A two-dimensional donor in a magnetic field, with a flux line: moment bounds

In effective atomic units H = ½(p + A)² − 1/r in the continuum plane, with A_φ = r + 0.25/r and no spin. Enclose E, the lowest level that goes as e^(imφ) with m = −1 and vanishes at the origin.

Bounds are rounded outwards (lower ones down, upper ones up). Gaps and percentages come from the printed numbers.

The radial potential is (9/32)/r² − 1/r − 0.75 + ½r². Without the charge, the lowest radial function is g = r^(3/4) exp(−½r²), at 1. Write E = 1 − b. Then b > 0, and dropping the r² term gives b ≤ 2.07.

The true radial function ψ is positive, so μⱼ = ∫rʲgψ dr are moments of a positive measure. Testing the equation against rʲg gives (b + j)μⱼ₊₁ = μⱼ + ½j(j + 3/2)μⱼ₋₁. From μ₀ = 1,
  μ₁ = 1/b
  μ₂ = (μ₁ + (5/4)μ₀)/(b + 1) = (4 + 5b)/[4b(1 + b)]
  μ₃ = (μ₂ + (7/2)μ₁)/(b + 2) = (18 + 19b)/[4b(1 + b)(2 + b)]
  μ₄ = (μ₃ + (27/4)μ₂)/(b + 3) = (288 + 454b + 135b²)/[16b(1 + b)(2 + b)(3 + b)]
  μ₅ = (μ₄ + 11μ₃)/(b + 4) = (2664 + 3754b + 971b²)/[16b(1 + b)(2 + b)(3 + b)(4 + b)]
  μ₆ = (μ₅ + (65/4)μ₄)/(b + 5) = (85536 + 151776b + 68494b² + 8775b³)/[64b(1 + b)(2 + b)(3 + b)(4 + b)(5 + b)]

So every Hankel determinant of the moments is positive. Each is cleared of positive factors here, and solved within the interval left so far.
  μ₀μ₂ − μ₁²: −4 + 5b² > 0, so b ≥ 0.89442.
  μ₁μ₃ − μ₂²: 40 + 52b − 14b² − 25b³ > 0, so b ≤ 1.5133.
  3×3, from μ₀ to μ₄: 192 − 288b − 1728b² − 1144b³ + 1048b⁴ + 1218b⁵ + 275b⁶ > 0, so b ≥ 1.0701.
  3×3, from μ₁ to μ₅: 65664 + 262272b + 348000b² + 76272b³ − 226072b⁴ − 214724b⁵ − 72240b⁶ − 8425b⁷ > 0, so b ≤ 1.1231.
  4×4, from μ₀ to μ₆: 30855168 + 160468992b + 278135808b² + 52601856b³ − 439543296b⁴ − 577214720b⁵ − 185017024b⁶ + 201889344b⁷ + 245685088b⁸ + 119396112b⁹ + 31003188b¹⁰ + 4213500b¹¹ + 235125b¹² > 0, so b ≥ 1.0961.

To illustrate, take b a little off the final result. At b = 1.09, μ₁ to μ₆ are 0.917431, 1.03705, 1.37478, 2.04764, 3.37332 and 6.01765, and the matrix from μ₀ has pivots 1.00, 0.195, 0.0548 and −0.12. At b = 1.11, μ₁ to μ₇ are 0.900901, 1.01938, 1.34165, 2.00061, 3.27960, 5.85752 and 11.2023, and the matrix from μ₁ has pivots 0.901, 0.188, 0.0445 and −0.41. So both are excluded.

Exact root isolation continues this, with abs(b) taken at the last upper bound:
last moment | degree in b | b ≥ | b ≤ | gap/abs(b) | seconds
μ₂ | 2 | 0.8 | 2.1 | 1.2 | <0.001
μ₃ | 3 | 0.89 | 1.52 | 0.57 | 0.001
μ₄ | 6 | 1.07 | 1.52 | 0.41 | 0.003
μ₅ | 7 | 1.070 | 1.124 | 0.049 | 0.003
μ₆ | 12 | 1.096 | 1.124 | 0.025 | 0.006
μ₇ | 14 | 1.0961 | 1.1012 | 0.0046 | 0.007
μ₈ | 20 | 1.0990 | 1.1012 | 0.0020 | 0.02
μ₉ | 22 | 1.09903 | 1.09947 | 4.0e-4 | 0.02
μ₁₀ | 30 | 1.09929 | 1.09947 | 1.6e-4 | 0.04
μ₁₁ | 33 | 1.099299 | 1.099337 | 3.5e-5 | 0.03
μ₁₂ | 42 | 1.099322 | 1.099337 | 1.4e-5 | 0.1
μ₁₃ | 45 | 1.0993229 | 1.0993261 | 2.9e-6 | 0.1
μ₁₄ | 56 | 1.0993249 | 1.0993261 | 1.1e-6 | 0.2
So −0.0993261 ≤ E ≤ −0.0993249. First-order theory gives b ≈ Γ(5/4)/Γ(7/4) ≈ 0.9862, which understates the binding by 10%.